Raising a 2-RDM bound without knowing the answer: 8 electrons in 8 orbitals of the cation C[CH+]N with its C2–N bond stretched to 3.35 Å

The cation C₂H₆N⁺ (SMILES C[CH+]N, with its heavy atoms numbered from the left), with its C2–N bond stretched from 1.28 to 3.35 Å. Bond lengths in Å: C1–C2 1.45; N–H9 1.02. We keep 8 electrons in 8 localized RHF/cc-pVDZ orbitals, and freeze the other 16. Filled in the mean field: 1 = σ(C2–N), 2 = σ(N–H9), 3 = σ(C1–C2), 4 = p(N). Empty: 5 = p(C2), 6 = σ*(N–H9), 7 = σ*(C1–C2), 8 = σ*(C2–N).

H = Σ h_pq E_pq + ½ Σ (pq|rs)(E_pq E_rs − δ_qr E_ps), where E_pq = a_p†a_q + b_p†b_q, and a and b annihilate up and down electrons. Our bounds are for this finite model, defined by these rounded integrals, with h_pq = h_qp, (pq|rs) = (qp|rs) = (rs|pq) and all others zero. Repulsion integrals under 12 were replaced by their mean field. All energies are in millihartree.
h11 = −2882, h22 = −3788, h33 = −3042, h44 = −3275, h55 = −2502, h66 = −2540, h77 = −1938, h88 = −3225, h12 = 20, h13 = −128, h16 = −9, h17 = 66, h18 = 248, h23 = −5, h26 = −382, h28 = −22, h36 = −12, h37 = 163, h38 = −103, h67 = 1, h68 = 93, h78 = 21
(11|11) = 491, (11|22) = 247, (11|33) = 375, (11|44) = 257, (11|55) = 453, (11|66) = 224, (11|77) = 372, (11|88) = 349, (22|22) = 782, (22|33) = 140, (22|44) = 596, (22|55) = 145, (22|66) = 659, (22|77) = 133, (22|88) = 510, (33|33) = 726, (33|44) = 143, (33|55) = 503, (33|66) = 135, (33|77) = 644, (33|88) = 232, (44|44) = 680, (44|55) = 152, (44|66) = 496, (44|77) = 137, (44|88) = 534, (55|55) = 595, (55|66) = 139, (55|77) = 487, (55|88) = 254, (66|66) = 652, (66|77) = 129, (66|88) = 429, (77|77) = 630, (77|88) = 225, (88|88) = 556
(12|12) = 14, (13|13) = 19, (15|15) = 56, (16|16) = 12, (17|17) = 22, (18|18) = 132, (24|24) = 70, (26|26) = 153, (28|28) = 54, (35|35) = 33, (37|37) = 147, (38|38) = 14, (46|46) = 25, (48|48) = 29, (57|57) = 31, (68|68) = 25
(11|12) = 14, (11|13) = 22, (11|16) = −29, (11|18) = 103, (11|26) = 31, (11|37) = −83, (11|68) = −16, (22|12) = −26, (22|13) = −18, (22|16) = 39, (22|18) = −147, (22|26) = 84, (22|28) = 22, (22|38) = 42, (22|68) = 23, (33|13) = 40, (33|16) = −25, (33|17) = −40, (33|18) = 108, (33|36) = 12, (33|37) = −13, (33|38) = −49, (33|68) = −19, (44|13) = −19, (44|16) = 14, (44|18) = −155, (44|26) = 135, (44|38) = 44, (44|68) = 30, (55|13) = 33, (55|16) = −33, (55|17) = −14, (55|18) = 140, (55|37) = −106, (55|38) = −27, (55|68) = −21, (55|78) = 12, (66|12) = −30, (66|13) = −14, (66|16) = 44, (66|18) = −116, (66|28) = 20, (66|36) = −12, (66|38) = 34, (66|68) = 22, (77|13) = 31, (77|16) = −25, (77|17) = −30, (77|18) = 110, (77|38) = −43, (77|68) = −19, (88|18) = −105, (88|26) = 120, (88|37) = −34, (88|38) = 37, (88|68) = 16
(12|26) = 18, (12|28) = −25, (12|68) = −12, (13|17) = −16, (13|18) = 21, (13|37) = −14, (14|48) = −13, (15|35) = 25, (15|57) = −22, (15|58) = 21, (16|18) = −21, (16|26) = −13, (18|26) = −44, (18|37) = −36, (18|38) = −22, (18|68) = −17, (24|46) = 34, (26|38) = 12, (28|68) = 28, (35|57) = −29, (37|78) = −16

We want a good lower bound on the energy E of the lowest singlet, and will compare with a trial state only at the end. The variational 2-RDM (two-electron reduced density matrix) lower bound, or bootstrap, is a semidefinite program. Its unknowns are the one- and two-body moments (expectation values), and it minimizes ⟨H⟩ under conditions that the true state meets. The moments that it finds, the minimizer, need not be those of any state. They can be taken real, and averaged over spin rotations and the changes of orbitals' signs that leave H unchanged. We start with the sum rules ⟨N⟩ = 8, ⟨E_pq N⟩ = 8⟨E_pq⟩ and ⟨S²⟩ = 0, and with ⟨O†O⟩ ≥ 0 for every O that removes two electrons (the P condition), adds two (Q) or moves one (G). At each step we try further conditions, going on to larger ones, up to a limit, if none gains much. We shortlist them by their results, and from that list keep the cheapest that gains at least nine tenths as much as the best.

For orbital 1, say, α1 = a1†a1, β1 = b1†b1, α1′ = 1 − α1, n1 = E11, m1 = 2 − n1, q1 = n1 − 1, S1 is its spin, and z1, s1 and d1 project on zero, single and double occupation. Numbers are computed in floating point unless they are called proved. Proved bounds are rounded outwards. Unproved energies and gains can be off by 1 in their last digit, as we round them so that they add up. Working uses the printed numbers, an expectation value given without working uses the unrounded moments, and a 0 may be a small number rounded.

Step 1. P, Q and G give −16629.516. We show a few of the moments, rounded, in units of 10⁻⁴.
moment | meaning | minimizer
m1 | holes in σ(C2–N) | 4443
n5 | electrons in p(C2) | 2849
q8 | excess electrons in σ*(C2–N) | 2180
m1q8 | holes in σ(C2–N) times excess electrons in σ*(C2–N) | 3095
m1n5 | holes in σ(C2–N) times electrons in p(C2) | 2374
q4q8 | excess electrons in p(N) times excess electrons in σ*(C2–N) | −1838
S1·S4 | spin correlation of σ(C2–N) and p(N) | −2591
S4·S5 | spin correlation of p(N) and p(C2) | −1757
S4·S8 | spin correlation of p(N) and σ*(C2–N) | −1685
E81 | an electron from σ(C2–N) to σ*(C2–N) | −3548
E68 | an electron from σ*(C2–N) to σ*(N–H9) | −2756
E73² | a pair from σ(C1–C2) to σ*(C1–C2) | −1779

Erdahl's T1 condition is ⟨O†O + OO†⟩ ≥ 0 for any sum O of products of three annihilators. The three-body terms cancel. T2 is like T1, but for products of a creator followed by two annihilators. The negative eigenvalues of the whole T1 matrix, over spin orbitals, add up to −5595 in those units, with most weight on products of the orbitals 448 (11%), 158 (11%), 357 (11%) and 115 (6%). Those of T2 add up to −19060, led by 4†15 (6%), 1†14 (5%), 1†48 (4%) and 1†18 (2%).

To find the numbered tests, we scan thousands of simple inequalities at the minimizer, and pick a few that it breaks, favouring short ones with a large estimated gain.

(1) X = α6 + β6 − α2′ takes integer values, so X(X − 1) ≥ 0.
⟨½X(X − 1)⟩ = ⟨α2′ − α2′α6 − α2′β6 + α6β6⟩ = 122 − 119 − 109 + 82 = −24, which is impossible.

(2) This tests the amplitude for moving an electron from σ(C2–N) to σ*(C2–N) with the T1 operators u = a4b4a8, v = a1a4b4 and w = a1a8b8, writing (u,v) for ⟨u†v + vu†⟩.
(u,u) = ⟨α4β4α8 + α4′β4′α8′⟩ = ⟨1 − α4 − β4 − α8 + α4β4 + α4α8 + β4α8⟩ = 10000 − 4545 − 4545 − 6090 + 348 + 1796 + 2920 = −116, which is already impossible
(v,v) = ⟨α1α4β4 + α1′α4′β4′⟩ = ⟨α1′ − α1′α4 − α1′β4 + α4β4⟩ = 2221 − 1851 − 124 + 348 = 594
(w,w) = ⟨α1α8β8 + α1′α8′β8′⟩ = ⟨α1′ − α1′α8 − α1′β8 + α8β8⟩ = 2221 − 2095 − 1673 + 3814 = 2267
(u,v) = ⟨−a8†a1 + a8†a1α4 + a8†a1β4⟩ = −(−1774) + (−1498) + 82 = 358
(u,w) = ⟨−a4†b4†b8a1⟩ = 262
(v,w) = ⟨a8†b8†b4a4⟩ = −874
For O = 4u − 2v − w, (O,O) = 16(−116) + 4(594) + 2267 − 16(358) − 8(262) + 4(−874) = −8533, which is impossible.

(3) X = n6 − m2, the electrons in σ(N–H9) and σ*(N–H9) less 2, takes integer values, so X² ≥ X.
⟨X⟩ = ⟨n6 − m2⟩ = 885 − 243 = 642
⟨X²⟩ = ⟨m2 + n6 + 2 z2 + 2 d6 − 2 m2n6⟩ = 243 + 885 + 2(110) + 2(82) − 2(455) = 602
⟨½X(X − 1)⟩ = ½(602) − ½(642) = −20, which is impossible.

T2′ extends T2 by letting each of its two squares add its own single annihilators, on any of the same orbitals, to O. Braces limit O to some orbitals. Three sets in braces give the orbitals for each of O's three factors. Doublet or quartet limits O to that spin. We can ask that a few orbitals have a positive reduced density matrix, with only the electron numbers and spins that the other orbitals can complete. Its higher moments are new unknowns, shared with any other condition on those orbitals.
A condition's cost is its number of Lagrange multipliers: one for an equation or inequality, and r(r + 1)/2 for each spin block with r rows, which makes 6304 for P, Q and G. Its least eigenvalue is that of its matrix at the current minimizer, in the moments' units, with a row for each distinct product of operators. Its gain is the rise in the bound when we add it and solve again. A density matrix has a row for each allowed state. Higher moments are chosen to make the least eigenvalue as large as possible, even where kept conditions share them.
To search for good orbitals for a type of condition, we estimate the gains of many choices, solve with up to three of the most promising, and list the best. Other candidates may just take the orbitals of a numbered test. In all we solve with 12 conditions, and list 9.
condition | cost | least eigenvalue | gain
(2) with any coefficients | 6 | −414 | 1.450
density matrix of {2,6} | 15 | −6.3 | 0.452
(3) for every choice of orbitals | 28 | – | 0.178
T1 on {1,4,8} | 37 | −420 | 1.460
T2 on {1}†{4}{1,3,6,8} | 46 | −344 | 4.031
(1) for every choice of orbitals | 56 | – | 0.475
T2′ on {1,7} | 81 | −18 | 0.048
T1 on {1,3,5,8} | 220 | −435 | 6.688
quartet T2 on {1,4,6,8} | 300 | −366 | 4.768
We keep T1 on {1,3,5,8}, and the bound rises to −16622.828.

Step 2. From here on we mostly pick moments that have changed a lot, or that a test below depends on.
moment | meaning | last minimizer | minimizer
q8 | excess electrons in σ*(C2–N) | 2180 | 1221
S1·S7 | spin correlation of σ(C2–N) and σ*(C1–C2) | 17 | 26
S4·S5 | spin correlation of p(N) and p(C2) | −1757 | −2309
S5·S7 | spin correlation of p(C2) and σ*(C1–C2) | −19 | −37
E81 | an electron from σ(C2–N) to σ*(C2–N) | −3548 | −4037

The negative eigenvalues of T1 add up to −3988, led by 448 (12%), 268 (9%), 357 (8%) and 144 (8%). Those of T2 add up to −16524, led by 4†15 (5%), 4†58 (3%), 4†48 (3%) and 1†44 (2%).

(4) W = S5·S7 − S1·S7 vanishes unless σ*(C1–C2) has an unpaired electron. If only orbital 5 has one too, W ≥ −¾, and if only 1 has, W ≥ −¼. If both have, W is 0 in the quartet and ±½√3 in the doublets. So, rounding down, W ≥ −⅞ s7.
⟨⅞ s7 + S5·S7 − S1·S7⟩ = ⅞(19) + (−37) − 26 ≈ −46, which is impossible.

(5) The spin of p(C2) can couple to σ*(C1–C2) only while that holds one electron, and S5·S7 is −¾ in a singlet and ¼ in a triplet. So S5·S7 ≥ −¾ s7.
⟨¾ s7 + S5·S7⟩ = ¾(19) + (−37) = −22.75, which is impossible.

We solve with 18 conditions, and list 11.
condition | cost | least eigenvalue | gain
(4) alone | 1 | – | 0.264
(5) alone | 1 | – | 0.109
density matrix of {2,4,6} | 105 | −4.9 | 1.993
quartet T2 on {1,4,6,8} | 300 | −71 | 0.861
quartet T2 on {2,4,6,8} | 300 | −59 | 2.539
T2′ on {2,6,8} | 606 | −47 | 0.921
density matrix of {2,4,6,8} | 945 | −5.7 | 5.099
T2 on {1,2,3,4,6,8}†{2,4}{2,6} | 1074 | −75 | 1.295
quartet T2 on {2,4,5,6}†{1,2,4,6,8}{2,4,5,6,8} | 1830 | −277 | 2.910
density matrices of {1,2,6,8} and {2,4,6,8} | 1890 | −5.7 | 6.124
T1 on {1,3,4,5,7,8} | 2695 | −394 | 5.391
We keep the density matrices of {1,2,6,8} and {2,4,6,8}, and the bound rises to −16616.704.

Step 3.
moment | meaning | last minimizer | minimizer
d7 | σ*(C1–C2) doubly occupied | 94 | 96
q4 | excess electrons in p(N) | −578 | −160
q8 | excess electrons in σ*(C2–N) | 1221 | 748
S1·S7 | spin correlation of σ(C2–N) and σ*(C1–C2) | 26 | 25
E81 | an electron from σ(C2–N) to σ*(C2–N) | −4037 | −3980

The negative eigenvalues of T1 add up to −2619, led by 448 (14%), 357 (13%), 115 (7%) and 148 (7%). Those of T2 add up to −11075, led by 4†15 (6%), 1†48 (4%), 1†44 (3%) and 1†37 (3%).

(6) The spin of σ(C2–N) can couple to σ*(C1–C2) only while that holds one electron. So S1·S7 ≤ ¼ s7.
⟨¼ s7 − S1·S7⟩ = ¼(18) − 25 = −20.5, which is impossible.

We solve with 15 conditions, and list 9.
condition | cost | least eigenvalue | gain
density matrix of {1,7} | 15 | −12 | 0.100
(6) for every choice of orbitals | 56 | – | 0.098
quartet T2 on {1,3,5,7}†{1,5,7,8}{3,5,7,8} | 820 | −40 | 1.492
quartet T2 on {1,3,5,7,8} | 1275 | −49 | 1.935
T2′ on {1,3,7,8} | 2928 | −78 | 3.052
T2 on {1,3,5,7,8}†{3,7}{1,3,5,8} | 3480 | −61 | 2.708
T2 on {1,3,5,7,8}†{3,7}{1,3,5,7,8} | 3870 | −63 | 2.816
T1 on {1,3,4,5,6,7,8} | 6958 | −288 | 6.838
T2′ on {1,3,5,7,8}†{3,5,7}{1,3,5,7,8} | 7705 | −109 | 4.408
We keep T1 on {1,3,4,5,6,7,8}, and the bound rises to −16609.866.

Step 4. The unit is now 10⁻³.
moment | meaning | last minimizer | minimizer
q4 | excess electrons in p(N) | −16 | 47
q8 | excess electrons in σ*(C2–N) | 75 | 3
m1q4 | holes in σ(C2–N) times excess electrons in p(N) | −14 | 41
E31 | an electron from σ(C2–N) to σ(C1–C2) | 121 | 128
E81 | an electron from σ(C2–N) to σ*(C2–N) | −398 | −399

The negative eigenvalues of T2 add up to −450, led by 1†37 (4%), 8†37 (4%), 1†18 (3%) and 1†88 (3%).

We solve with 5 conditions, and list 4.
condition | cost | least eigenvalue | gain
density matrix of {1,4,6,8} | 945 | −0.60 | 20.440
T2′ on {1,3,5,7,8}†{3,5,7}{1,3,5,7,8} | 7705 | −4.1 | 1.169
quartet T2 on {1,3,5,6,7,8}†{1,3,5,6,7,8}{2,3,5,6,7,8} | 8001 | −3.6 | 0.619
T2′ on {1,3,4,6,8} | 10455 | −29 | 3.248
We keep the density matrix of {1,4,6,8}, and the bound rises to −16589.426.

Step 5.
moment | meaning | last minimizer | minimizer
n5 | electrons in p(C2) | 403 | 83
S4·S5 | spin correlation of p(N) and p(C2) | −239 | −39
S4·S8 | spin correlation of p(N) and σ*(C2–N) | −179 | −450
E68 | an electron from σ*(C2–N) to σ*(N–H9) | −225 | −276
E81E62 | electrons from σ(C2–N) to σ*(C2–N) and from σ(N–H9) to σ*(N–H9) | 69 | 93

The negative eigenvalues of T1 add up to −58, led by 378 (10%), 237 (10%), 367 (9%) and 236 (7%). Those of T2 add up to −324, led by 1†37 (4%), 3†13 (3%), 3†38 (3%) and 1†36 (3%).

Three-positivity is ⟨O†O⟩ ≥ 0 for every O with terms of degree one and three, with the three-body moments as new unknowns.
We solve with 10 conditions, and list 7.
condition | cost | least eigenvalue | gain
density matrices of {1,3,7}, {1,5,7}, {1,6,7} and {1,7,8} | 420 | −0.14 | 0.169
density matrix of {1,3,5,8} | 945 | −0.10 | 0.906
three-positivity on {1,3,7,8} | 5732 | −2.9 | 0.809
T1 on {1,2,3,5,6,7,8} | 6958 | −2.6 | 0.084
T2′ on {1,3,4,6,8} | 10455 | −6.2 | 0.140
all of T1 | 15792 | −2.7 | 0.127
T2′ on {1,2,3,6,7,8} | 30201 | −12 | 0.966
We keep the density matrix of {1,3,5,8}, and the bound rises to −16588.520.

We stop here, as the conditions' gains have become small next to their total so far.

How much is still missing? The bound has risen by 40.996, while the sum of T2's negative eigenvalues, in units of 10⁻³, has gone from −1906 to −271. But that sum can't see what T2 itself misses, so a small one doesn't mean a small gap. To know, we need an upper bound.
A configuration lists the number of electrons in each orbital. The upper bound comes from a trial state, here the lowest singlet eigenvector, at −16585.755. Its main configurations, with their weights rounded down, are 22210001 65.7%, 12210002 23.1%, 22210100 3.6%, 12210101 3.1%, 22110002 1.3%, 11210102 0.66%. So the gap was 43.761 and is now 2.765, with 94% of it closed.

These five additions cost 10958. Leaving out each addition in turn would lose 0.000, 8.954, 2.489, 8.963 and 0.906. So T1 on {1,3,5,8} could now be dropped. For comparison, P, Q and G would leave 25.904 with all of T1 at a cost of 15792, or 20.349 with all of T2′ at a cost of 164856.

For the conditions that we kept, the Lagrange multipliers write H as a constant plus terms with nonnegative expectation values (a sum-of-squares certificate, too long to print). Rounding them and the trial state, checking in exact arithmetic and rounding the result outwards proves −16588.521 ≤ E ≤ −16585.754.
Evaluating the certificate in the trial state shows where the remaining gap is, rounded so as to add up: 0.277 in P, 0.130 in Q, 0.688 in G, 0.333 in the density matrices of {1,2,6,8} and {2,4,6,8}, 0.607 in T1 on {1,3,4,5,6,7,8}, 0.313 in the density matrix of {1,4,6,8} and 0.417 in the density matrix of {1,3,5,8}. The other condition has under 0.001.